Delsarte–Yudin bounds for 33 particles on the sphere S³ with the Hertzian repulsion max(0, 1 − r/1.4)^(5/2)

N = 33 classical particles lie on the unit sphere in ℝ⁴, and r is the chord between two. The energy E sums max(0, 1 − r/1.4)^(5/2) over all 528 pairs, and E₀ is its minimum. Particles may coincide.

Bounds are rounded outwards (lower ones down, upper ones up). Gaps and the slack on the trial come from the printed bounds, and shares of the slack are rounded so that they add up.

Write max(0, 1 − r/1.4)^(5/2) as f(t), with t = x·y = 1 − r²/2. The zonal polynomials of S³ are P₁ = t, P₂ = (4t² − 1)/3, P₃ = 2t³ − t, P₄ = (16t⁴ − 12t² + 1)/5, P₅ = (16t⁵ − 16t³ + 3t)/3, … By the addition theorem, each structure factor S_k = 1 + (2/33) Σ_pairs P_k(t) is a sum of squares. For h = Σ c_k P_k,
E = 544.5 c₀ − 16.5 h(1) + Σ_pairs (f − h) + 16.5 Σ_(k≥1) c_k S_k,
so E₀ ≥ 544.5 c₀ − 16.5 h(1) if h ≤ f and c₁, c₂, … ≥ 0. Numerically f = 0.0378 + 0.116 P₁ + 0.166 P₂ + 0.156 P₃ + 0.108 P₄ + 0.0645 P₅ + 0.0445 P₆ + 0.0373 P₇ + 0.0304 P₈ + … No coefficient with 1 ≤ k ≤ 20 is below −10⁻⁵.

Linear programs find h, and interval arithmetic proves h ≤ f. The dual optimum (uncertified) gives a particle w partners at each contact point t, and its first negative S_k shows the least degree worth trying next. Up to degree 1 nothing beats h = 0 noticeably.
degree | t (w) with w ≥ 0.01 | f(t) | lower bound | next S_k ≤ −0.002 (k ≤ 20) | seconds
2 | −1 (6.2), 0.202 (25.8) | 0, 0.003 | 1.26 | S₃ = −10 | 0.07
3 | −0.529 (15.2), 0.422 (16.8) | 0, 0.026 | 7.16 | S₄ = −4.5 | 0.04
4 | −1 (2.1), −0.331 (16.8), 0.504 (13.1) | 0, 0, 0.045 | 9.70 | S₅ = −3.8 | 0.08
5 | −0.812 (4.5), −0.317 (11.3), 0.182 (8.3), 0.603 (7.9) | 0, 0, 0.002, 0.08 | 10.6473 | S₁₁ = −1.6 | 0.05
11 | −0.869 (2.3), −0.668 (3.6), −0.265 (10.7), 0.205 (7.6), 0.604 (7.8) | 0, 0, 0, 0.003, 0.08 | 10.6668 | S₁₂ = −0.97 | 0.07
15 | −0.844 (3.3), −0.549 (4.2), −0.23 (9.2), 0.188 (7.2), 0.599 (8.1) | 0, 0, 0, 0.002, 0.078 | 10.6748 | S₁₆ = −0.21 | 0.07
20 | −0.86 (3), −0.542 (5), −0.238 (8.3), 0.177 (7.8), 0.601 (8) | 0, 0, 0, 0.002, 0.079 | 10.6755 | – | 0.09

The best of 300 descents has, numerically, 33 inequivalent sites, with t from −0.899 to 0.669. Its S_k start 9.8×10⁻⁶, 0.00038, 0.00036, 0.0016, 0.013, 0.61, 3.1, 1.2. Its verified energy gives 10.6755 ≤ E₀ ≤ 10.7282. Random positions average 19.945, so the correlation energy (the amount that the upper bound saves) is 9.217. Relative to the correlation energy, the gap is 103% at degree 2, 39% at 3, 11% at 4, 0.88% at 5, 0.67% at 11, 0.58% at 15 and 0.57% at 20.

A short certificate is exactly
h = 0.033958 + 0.10243 P₁ + 0.14021 P₂ + 0.11788 P₃ + 0.06159 P₄ + 0.01715 P₅ + 0.00099 P₁₁,
with h ≤ f proved on 39 subintervals. It has h(1) = 0.474208 against f(1) = 1, so E₀ ≥ 10.6656. Its slack on the trial is 0.0626. From unrounded values, the S_k supply 16.7% of that, including S₄ (2.6%), S₅ (5.8%) and S₁₁ (5.8%). The table shares out the rest, assigning the trial's pairs to the nearest local minimum of f − h.
t | P₁, P₂, P₃, P₄, P₅, P₁₁ | f | h | pairs | share of slack
−0.87 | −0.87, 0.676, −0.447, 0.217, −0.016, 0.016 | 0 | −0.000001 | 41 | 1.3%
−0.668 | −0.668, 0.262, 0.072, −0.234, 0.212, 0.067 | 0 | −0.000002 | 58 | 2.7%
−0.265 | −0.265, −0.24, 0.228, 0.047, −0.173, −0.007 | 0 | −0.000003 | 183 | 25.4%
0.205 | 0.205, −0.277, −0.188, 0.105, 0.161, −0.052 | 0.003109 | 0.003105 | 99 | 26.8%
0.604 | 0.604, 0.153, −0.163, −0.25, −0.142, −0.104 | 0.080117 | 0.080117 | 147 | 27.1%

The same h gives E₀ ≥ 0.016979N² − 0.237104N for every N.
N | lower | upper
31 | 8.9665 | 9.0277
32 | 9.7991 | 9.8659
33 | 10.6656 | 10.7282
34 | 11.5661 | 11.6178
35 | 12.5006 | 12.5679